Rotating before bounding: the cluster model in a field on a triangle

Each site has a spin ½ with Pauli matrices X, Y, Z, and a string is a product of these. Enclose the lowest eigenvalue E₀ of
  (a) H = −3X₁Z₂Z₃ − 3Z₁X₂Z₃ − 3Z₁Z₂X₃ − 3X₁ − 3X₂ − 2X₃
  (b) H = −3X₁Z₂Z₃ − 3Z₁X₂Z₃ − 3Z₁Z₂X₃ − 3X₁ − X₂ − 3X₃
  (c) H = −X₁Z₂Z₃ − Z₁X₂Z₃ − Z₁Z₂X₃ − 3X₁ − 3X₂ − 3X₃

Bounds, including intermediate ones, are rounded outwards (lower ones down, upper ones up). Percentages come from the rounded numbers as printed.

(a) A sum Σ aP of mutually anticommuting strings squares to Σ a², so it is at least −√(Σ a²). Splitting the terms into such groups,
  −3X₁ − 3Z₁Z₂X₃ ≥ −√(9 + 9) = −3√2
  −3X₂ − 3X₁Z₂Z₃ ≥ −√(9 + 9) = −3√2
  −2X₃ − 3Z₁X₂Z₃ ≥ −√(4 + 9) = −√13
and E₀ ≥ −6√2 − √13 ≥ −12.0909.

A unitary U = exp(iθG/2) keeps the spectrum but changes this bound, so G and θ can be chosen to improve it. A string P that anticommutes with G becomes U†PU = cP + i·sPG, where c = cos θ and s = sin θ. G = Y₁X₂Z₃ with c = 0.6, s = −0.8 sends
  −3Z₁X₂Z₃ → −1.8Z₁X₂Z₃ + 2.4X₁, −3Z₁Z₂X₃ → −1.8Z₁Z₂X₃ + 2.4X₁Y₂Y₃, −3X₁ → −1.8X₁ − 2.4Z₁X₂Z₃, −2X₃ → −1.2X₃ + 1.6Y₁X₂Y₃
and gives H′ = −3X₁Z₂Z₃ − 4.2Z₁X₂Z₃ + 0.6X₁ − 1.8Z₁Z₂X₃ + 2.4X₁Y₂Y₃ − 3X₂ − 1.2X₃ + 1.6Y₁X₂Y₃.
G = Z₁Y₂X₃ with c = 0.6, s = −0.8 sends
  −3X₁Z₂Z₃ → −1.8X₁Z₂Z₃ + 2.4Y₁X₂Y₃, 0.6X₁ → 0.36X₁ − 0.48Y₁Y₂X₃, −1.8Z₁Z₂X₃ → −1.08Z₁Z₂X₃ + 1.44X₂, −3X₂ → −1.8X₂ − 2.4Z₁Z₂X₃, 1.6Y₁X₂Y₃ → 0.96Y₁X₂Y₃ + 1.28X₁Z₂Z₃
and gives H″ = −0.52X₁Z₂Z₃ + 3.36Y₁X₂Y₃ − 4.2Z₁X₂Z₃ + 0.36X₁ − 0.48Y₁Y₂X₃ − 3.48Z₁Z₂X₃ − 0.36X₂ + 2.4X₁Y₂Y₃ − 1.2X₃.

Grouping again,
  0.36X₁ − 3.48Z₁Z₂X₃ + 3.36Y₁X₂Y₃ ≥ −4.851
  −0.36X₂ − 0.48Y₁Y₂X₃ − 0.52X₁Z₂Z₃ ≥ −0.794
  −1.2X₃ − 4.2Z₁X₂Z₃ + 2.4X₁Y₂Y₃ ≥ −4.984
so E₀ ≥ −10.629.

For an upper bound, use the original H and take the state (unnormalized, with Z = 1 on ↑):
  6|↑↑↑⟩ + 3|↑↑↓⟩ + 4|↑↓↑⟩ − 4|↑↓↓⟩ + 4|↓↑↑⟩ − 4|↓↑↓⟩ − 3|↓↓↑⟩ − 6|↓↓↓⟩ on sites 1, 2 and 3, with ⟨X₁⟩ = ⟨X₂⟩ = 24/77, ⟨X₃⟩ = 4/77, ⟨X₁Z₂Z₃⟩ = ⟨Z₁X₂Z₃⟩ = 72/77, ⟨Z₁Z₂X₃⟩ = 68/77
This gives ⟨H⟩ = −3·(72/77) − 3·(72/77) − 3·(68/77) − 3·(24/77) − 3·(24/77) − 2·(4/77) = −788/77 ≤ −10.2337.

Hence −10.629 ≤ E₀ ≤ −10.2337, a gap of 3.9% of the trial energy's depth below the spectrum's mean (at 0). Numerically (uncertified) E₀ ≈ −10.2369, so the lower bound has over 99% of the slack.

(b) Grouping the terms,
  −3X₁ − 3Z₁Z₂X₃ ≥ −√(9 + 9) = −3√2
  −X₂ − 3X₁Z₂Z₃ ≥ −√(1 + 9) = −√10
  −3X₃ − 3Z₁X₂Z₃ ≥ −√(9 + 9) = −3√2
and E₀ ≥ −6√2 − √10 ≥ −11.6476.

G = Y₁Z₂X₃ with c = 0.6, s = −0.8 sends
  −3Z₁X₂Z₃ → −1.8Z₁X₂Z₃ + 2.4X₁Y₂Y₃, −3Z₁Z₂X₃ → −1.8Z₁Z₂X₃ + 2.4X₁, −3X₁ → −1.8X₁ − 2.4Z₁Z₂X₃, −X₂ → −0.6X₂ + 0.8Y₁Y₂X₃
and gives H′ = −3X₁Z₂Z₃ − 1.8Z₁X₂Z₃ + 2.4X₁Y₂Y₃ − 4.2Z₁Z₂X₃ + 0.6X₁ − 0.6X₂ + 0.8Y₁Y₂X₃ − 3X₃.
G = Z₁X₂Y₃ with c = 0.96, s = 0.28 sends
  −3X₁Z₂Z₃ → −2.88X₁Z₂Z₃ − 0.84Y₁Y₂X₃, −1.8Z₁X₂Z₃ → −1.728Z₁X₂Z₃ − 0.504X₃, 0.6X₁ → 0.576X₁ + 0.168Y₁X₂Y₃, 0.8Y₁Y₂X₃ → 0.768Y₁Y₂X₃ − 0.224X₁Z₂Z₃, −3X₃ → −2.88X₃ + 0.84Z₁X₂Z₃
and gives H″ = −3.104X₁Z₂Z₃ − 0.072Y₁Y₂X₃ − 0.888Z₁X₂Z₃ − 3.384X₃ + 2.4X₁Y₂Y₃ − 4.2Z₁Z₂X₃ + 0.576X₁ + 0.168Y₁X₂Y₃ − 0.6X₂.

Grouping again,
  0.576X₁ − 0.072Y₁Y₂X₃ − 0.888Z₁X₂Z₃ ≥ −1.061
  −0.6X₂ − 4.2Z₁Z₂X₃ + 2.4X₁Y₂Y₃ ≥ −4.875
  −3.384X₃ − 3.104X₁Z₂Z₃ + 0.168Y₁X₂Y₃ ≥ −4.596
so E₀ ≥ −10.532.

For an upper bound, use the original H and take the state:
  7|↑↑↑⟩ + 5|↑↑↓⟩ + 3|↑↓↑⟩ − 5|↑↓↓⟩ + 5|↓↑↑⟩ − 3|↓↑↓⟩ − 5|↓↓↑⟩ − 7|↓↓↓⟩ on sites 1, 2 and 3, with ⟨X₁⟩ = ⟨X₃⟩ = 10/27, ⟨X₂⟩ = −2/27, ⟨X₁Z₂Z₃⟩ = ⟨Z₁Z₂X₃⟩ = 25/27, ⟨Z₁X₂Z₃⟩ = 23/27
This gives ⟨H⟩ = −3·(25/27) − 3·(23/27) − 3·(25/27) − 3·(10/27) + 2/27 − 3·(10/27) = −277/27 ≤ −10.2592.

Hence −10.532 ≤ E₀ ≤ −10.2592, a gap of 2.7% of the trial energy's depth below the spectrum's mean (at 0). Numerically E₀ ≈ −10.2673, so the lower bound has 97% of the slack.

(c) Grouping the terms,
  −3X₁ − Z₁Z₂X₃ ≥ −√(9 + 1) = −√10
  −3X₂ − X₁Z₂Z₃ ≥ −√(9 + 1) = −√10
  −3X₃ − Z₁X₂Z₃ ≥ −√(9 + 1) = −√10
and E₀ ≥ −3√10 ≥ −9.4869.

G = Y₁Z₂X₃ with c = 0.6, s = −0.8 sends
  −Z₁X₂Z₃ → −0.6Z₁X₂Z₃ + 0.8X₁Y₂Y₃, −Z₁Z₂X₃ → −0.6Z₁Z₂X₃ + 0.8X₁, −3X₁ → −1.8X₁ − 2.4Z₁Z₂X₃, −3X₂ → −1.8X₂ + 2.4Y₁Y₂X₃
and gives H′ = −X₁Z₂Z₃ − 0.6Z₁X₂Z₃ + 0.8X₁Y₂Y₃ − 3Z₁Z₂X₃ − X₁ − 1.8X₂ + 2.4Y₁Y₂X₃ − 3X₃.
G = Z₁X₂Y₃ with c = 0.6, s = −0.8 sends
  −X₁Z₂Z₃ → −0.6X₁Z₂Z₃ + 0.8Y₁Y₂X₃, −0.6Z₁X₂Z₃ → −0.36Z₁X₂Z₃ + 0.48X₃, −X₁ → −0.6X₁ + 0.8Y₁X₂Y₃, 2.4Y₁Y₂X₃ → 1.44Y₁Y₂X₃ + 1.92X₁Z₂Z₃, −3X₃ → −1.8X₃ − 2.4Z₁X₂Z₃
and gives H″ = 1.32X₁Z₂Z₃ + 2.24Y₁Y₂X₃ − 2.76Z₁X₂Z₃ − 1.32X₃ + 0.8X₁Y₂Y₃ − 3Z₁Z₂X₃ − 0.6X₁ + 0.8Y₁X₂Y₃ − 1.8X₂.

Grouping again,
  −0.6X₁ + 2.24Y₁Y₂X₃ − 2.76Z₁X₂Z₃ ≥ −3.605
  −1.8X₂ − 3Z₁Z₂X₃ + 0.8X₁Y₂Y₃ ≥ −3.589
  −1.32X₃ + 1.32X₁Z₂Z₃ + 0.8Y₁X₂Y₃ ≥ −2.031
so E₀ ≥ −9.225.

For an upper bound, use the original H and take the state:
  4|↑↑↑⟩ + 3|↑↑↓⟩ + 3|↑↓↑⟩ + 3|↑↓↓⟩ + 3|↓↑↑⟩ + 3|↓↑↓⟩ + 3|↓↓↑⟩ + 4|↓↓↓⟩ on sites 1, 2 and 3, with ⟨X₁⟩ = ⟨X₂⟩ = ⟨X₃⟩ = 42/43, ⟨X₁Z₂Z₃⟩ = ⟨Z₁X₂Z₃⟩ = ⟨Z₁Z₂X₃⟩ = 6/43
This gives ⟨H⟩ = −6/43 − 6/43 − 6/43 − 3·(42/43) − 3·(42/43) − 3·(42/43) = −396/43 ≤ −9.2093.

Hence −9.225 ≤ E₀ ≤ −9.2093, a gap of 0.17% of the trial energy's depth below the spectrum's mean (at 0). Numerically E₀ ≈ −9.2111, so the lower bound has 89% of the slack.